Particular solutions in a notched heptagon

The vertices are A(0, 0), B(3, 2), C(3, 0), D(5, 3), E(3, 4), F(1, 3) and G(0, 2), anticlockwise. Enclose the lowest eigenvalues of the continuum −∇² with hard walls.

Bounds are rounded outwards (lower ones down, upper ones up), and the relative error ε is rounded up.

In polar coordinates about a corner, with θ = 0 on the next side and continuous across the polygon, write [ν] = J_ν(1.76r) sin νθ. If ν is a multiple of 180°/angle, this vanishes on both adjacent sides. The sum u of the terms below solves −∇²u = 1.76²u exactly, and is fitted to be small on the walls. Every fit starts from an accurate finite-element estimate of the level.

corner | angle | terms | r, θ at (2.2, 2.6) | value there
A | 56.31° | −0.53[3.197] | 3.406, 16.1° | −0.076
B | 303.69° | 1.34[0.593] − 0.89[1.185] − 0.12[1.778] − 0.32[2.371] + 2.07[2.964] + 0.29[3.556] | 1.000, 233.1° | 0.909
C | 33.69° | −0.5[5.343] | 2.720, 50.8° | 0.092
D | 82.87° | −0.42[2.172] | 2.828, 34.7° | −0.051
E | 126.87° | 1.63[1.419] − 1.22[2.838] | 1.612, 33.7° | 0.215
F | 161.57° | −0.54[1.114] + 0.84[2.228] − 1.67[3.342] | 1.265, 116.6° | −0.605
G | 135° | 0.7[4/3] − 0.86[8/3] + 0.41[4] | 2.280, 105.3° | 0.523

side | u at its midpoint, corner by corner | proved bound on its size along the side
AB | −0.0154 + 0.1085 − 0.5275 + 0.3886 + 0.0532 = 0.0074 | 0.020
BC | 0.116 − 0.022 − 0.436 + 0.696 − 0.361 = −0.007 | 0.025
CD | −0.078 − 0.162 + 0.239 + 0.237 − 0.252 = −0.016 | 0.037
DE | 0.034 + 0.823 − 0.178 − 0.459 − 0.221 = −0.001 | 0.025
EF | 0.069 − 0.425 + 0.178 − 1×10⁻⁵ + 0.198 ≈ 0.020 | 0.042
FG | −0.133 + 0.370 − 0.150 + 0.070 − 0.122 = 0.035 | 0.042
GA | 0.117 + 0.054 − 0.077 + 0.240 − 0.333 = 0.001 | 0.021

On the disc of radius 0.85 about (2.2, 2.6), the angular mean of u is 1.007 J₀(1.76r), whose square integrates to 1.007²π×0.85²(J₀² + J₁²), with J₀ = 0.514 and J₁ = 0.557 at the rim. So ‖u‖ ≥ 1.14. Then ε = (wall maximum)√area/‖u‖ ≤ 0.042√10.5/1.14 ≤ 0.12, and Moler–Payne puts a level between 1.76²/(1 ± ε), in [2.76, 3.52]. It is λ₁, since finite elements prove λ₂ ≥ 4.28. Longer sums, with the wavenumber refitted, give:

terms | relative error ε | lower | upper | time
24 | 0.058 | 2.96 | 3.34 | 0.4 s
32 | 0.013 | 3.104 | 3.187 | 0.6 s
40 | 0.0025 | 3.137 | 3.153 | 0.7 s
48 | 0.00075 | 3.1425 | 3.1473 | 0.8 s

With one corner left out and all 40 terms placed at the others, ε is useless without B (ν = 0.593), 0.041 without F (ν = 1.114), 0.035 without E (ν = 1.419), 0.024 without G (ν = 4/3), 0.0015 without C (ν = 5.343), 0.0014 without A (ν = 3.197) and 0.0013 without D (ν = 2.172).

Higher levels are enclosed in the same way, and numbered by finite-element bounds on their neighbours.

level | the one before ≤ | the next ≥ | ε, 48 terms | enclosure
2 | 3.15 | 6.33 | 0.00074 | 4.3323 to 4.3388
3 | 4.34 | 8.56 | 0.00025 | 6.4022 to 6.4055
4 | 6.41 | 10.4 | 0.0020 | 8.671 to 8.706